A particle in a polyiamond of six triangles

·· ▲A ▼B ▲C
▲D ▼E ▲F ··

These equilateral triangles of side 1 are joined along their common edges. Bound the lowest eigenvalue λ₁ of the continuum −∇² with hard walls. How much must be known about the higher levels?

Bounds are rounded outwards (lower ones down, upper ones up), and the tabulated levels μ are rounded down and Ritz values up. Gaps come from the printed bounds.

The area is 3√3/2, so Faber–Krahn gives λ₁ ≥ 6.993. Along the three lattice directions, chord lengths ℓ are at most (2, 2, 2) in A and E; (2, 2, 1) in B, D and F; (2, 1, 1) in C. Each chord costs at least π²/ℓ², |∇ψ|² is 2/3 of the three squared derivatives' sum, and no triangle has a smaller Σ1/ℓ² than the first, so λ₁ ≥ (2π²/3)(1/4 + 1/4 + 1/4) ≥ 4.934.

Crouzeix–Raviart functions are linear on each triangle and match only at edge midpoints. Their lowest level μ obeys μu = 16u − 4s, where s sums u over the other edges of an edge's two triangles. By Collatz–Wielandt, the largest s/u for any positive u on the 5 inner edges bounds μ from below:

edge | u | s | s/u ≤
AB | 13 | 22 + 6 = 28 | 2.154
AE | 22 | 13 + 18 + 18 = 49 | 2.228
BC | 6 | 13 | 2.167
DE | 18 | 22 + 18 = 40 | 2.223
EF | 18 | 22 + 18 = 40 | 2.223

So μ ≥ 16 − 4×49/22 = 78/11, from AE. Liu's bound 1/λ₁ ≤ 1/μ + (0.1893h)² allows for what such functions miss on triangles of side h. With h = 1 it gives λ₁ ≥ 5.654. From above, take a continuous piecewise linear ψ with these values on the lattice with h = 1/2, where dots lie on the wall:

         ·   ·   ·
       ·   9   4   ·
     ·  16   ·   ·   ·
   ·  13  13   ·
 ·   ·   ·   ·   ·

With Σψ² = 691 and Σψψ′ = 765 over neighbouring pairs, λ₁ ≤ 32(2073 − 765)/(2073 + 765) ≤ 14.75. On finer meshes, the same two methods give:

h | edges | μ | lower | upper | gap/upper | time
1/2 | 28 | 9.738 | 8.95 | 14.75 | 39% | 10 ms
1/4 | 128 | 10.71 | 10.45 | 12.28 | 15% | 20 ms
1/8 | 544 | 11.07 | 11.00 | 11.62 | 5.3% | 30 ms
1/16 | 2240 | 11.20 | 11.18 | 11.42 | 2.1% | 0.1 s (also bounding λ₂ to λ₅)

The finest mesh also proves λ₂ ≥ ρ = 17.6. For a normalized trial state u of energy Λ < ρ and a field σ with div σ = −Λu, let η² = ∫|σ − ∇u|². Lehmann–Goerisch gives 1/λ₁ ≤ 1/Λ + ρη²/(Λ²(ρ − Λ)).

degree | triangles | η² | lower | upper Λ | gap/upper | time
2 | 24 | 0.371 | 10.58 | 11.58 | 8.6% | 10 ms
4 | 24 | 0.088 | 11.11 | 11.36 | 2.2% | 20 ms
2 | 52, graded | 0.096 | 11.12 | 11.391 | 2.4% | 20 ms
4 | 80, graded | 0.00044 | 11.2983 | 11.29961 | 0.012% | 30 ms

Keep degree 4 without grading, whose lowest Ritz values are 11.36, 17.77, 27.88 and 30.55. With n states, ρ must bound level n + 1 and exceed the n-th of these.

n | source of ρ | ρ | λ₁ ≥ | gap/11.36
1 | two equal discs (Krahn–Szegő) | 13.9 | 10.89 | 4.1%
1 | h = 1/2 | 14.1 | 10.92 | 3.9%
1 | h = 1/4 | 16.5 | 11.07 | 2.6%
1 | h = 1/16 | 17.6 | 11.11 | 2.2%
2 | h = 1/16 | 27.6 | 11.20 | 1.4%
4 | h = 1/16 | 38.3 | 11.22 | 1.2%